Certified correlations of the spin-½ Heisenberg ladder with columnar dimerization

Each cell n ∈ ℤ has spins aₙ, bₙ, cₙ and dₙ of length ½ (ħ = 1), and

H = Σₙ [−aₙ·cₙ − bₙ·dₙ + 2 (cₙ·aₙ₊₁ + dₙ·bₙ₊₁) + 0.5 (aₙ·bₙ + cₙ·dₙ)].

Bound the mean of O = cₙ·aₙ₊₁, averaged over n, in every ground state, and then other correlations.

Bounds, including those on probabilities, are rounded outwards (lower ones down, upper ones up). Widths and probabilities come from the printed bounds.

The spectrum of O runs from −0.75 to 0.25. A matrix-product state of bond dimension χ = 48 has energy at most U = −3.139 per cell. A ground state of H is a trial state for H + tΣₙO, so if that operator's energy is at least L(t), then t⟨O⟩ ≥ L(t) − U.

For t = −1, that operator is the sum of the translates of

K = −a₁·c₁ − b₁·d₁ + c₁·a₂ + 2 d₁·b₂ − 0.05 a₁·b₁ + 0.55 a₂·b₂ + 0.5 c₁·d₁.

The sectors of K begin at −2.5281 for total spin 0, −2.516 for 1, −1.649 for 2 and 0.5 for 3. So ⟨O⟩ ≤ (−2.529 + 3.139)/(−1) ≤ −0.610.

Averaged over translations, any state's density matrix on the consecutive sites a₁, b₁, c₁, d₁, a₂, b₂, c₂, d₂, a₃, b₃, c₃ (written a₁…c₃) has equal marginals on its first and last seven spins. Minimizing the energy over all such matrices, at round values of t picked with hindsight from the optimization below, gives:

t | L(t) | ⟨O⟩
−1 | −2.454 | ≤ −0.685
−0.5 | −2.793 | ≤ −0.692
−0.2 | −3.0028 | ≤ −0.681
0.5 | −3.505 | ≥ −0.732
1 | −3.869 | ≥ −0.730
2 | −4.603 | ≥ −0.732

With t optimized for each side, and shown rounded, the interval closes as follows. Each row rests on separate certificates, which are not printed. Widths are fractions of the operator's spectral range.

best cluster tried of each length, by L(0) | L(0) | best t (lower, upper) | ⟨O⟩ | width | time
a₁…b₂ | −3.204 | 6.7, −1.234 | −0.746 to −0.621 | 13% | 0.07 s
a₁…c₂ | −3.203 | 6.7, −1.27 | −0.746 to −0.625 | 12% | 0.09 s
a₁…d₂ | −3.202 | 6.7, −1.27 | −0.746 to −0.625 | 12% | 0.1 s
b₁…b₃ | −3.173 | 3.1, −1.01 | −0.740 to −0.650 | 9.0% | 0.3 s
a₁…b₃ | −3.1473 | 1.0, −0.58 | −0.731 to −0.686 | 4.5% | 0.7 s
a₁…c₃ | −3.1449 | 0.866, −0.52 | −0.729 to −0.693 | 3.6% | 3 s

Without any U, a₁…c₃ allows −0.75 to 0.25; with U = −1.74999 (χ = 1), −0.75 to 0.051; with U = −2.351 (χ = 2), −0.75 to −0.232; with U = −3.087 (χ = 4), −0.748 to −0.635; with U = −3.13814 (χ = 8), −0.730 to −0.691.

The same method bounds other means. The last two columns, from the density matrix that gives L(0) and from the trial state, are uncertified.

operator | spectral range | proved on a₁…c₃ | width | at L(0) | trial state
aₙ·cₙ | 1 | 0.056 to 0.113 | 5.7% | 0.085 | 0.081
cₙ·aₙ₊₁ | 1 | −0.729 to −0.693 | 3.6% | −0.713 | −0.715
aₙ·bₙ | 1 | −0.160 to −0.079 | 8.1% | −0.119 | −0.117
bₙ·cₙ | 1 | −0.083 to −0.007 | 7.6% | −0.046 | −0.037
dₙ·aₙ₊₁ | 1 | 0.072 to 0.132 | 6.0% | 0.103 | 0.102
bₙ·aₙ₊₁ | 1 | 0.006 to 0.076 | 7.0% | 0.044 | 0.034
aₙ·aₙ₊₁ | 1 | −0.132 to −0.057 | 7.5% | −0.094 | −0.088
bₙ·cₙ₊₁ | 1 | −0.029 to 0.104 | 13% | 0.056 | 0.010
dₙ·aₙ₊₂ | 1 | −0.080 to −0.003 | 7.7% | −0.043 | −0.032

These averages over n have consequences. The spins cₙ and aₙ₊₁ are entangled for at least some n, as −0.693 < −0.25, the limit for separable states, and form a singlet with mean probability 94.3 to 97.9%. The sign of ⟨bₙ·cₙ₊₁⟩ stays open.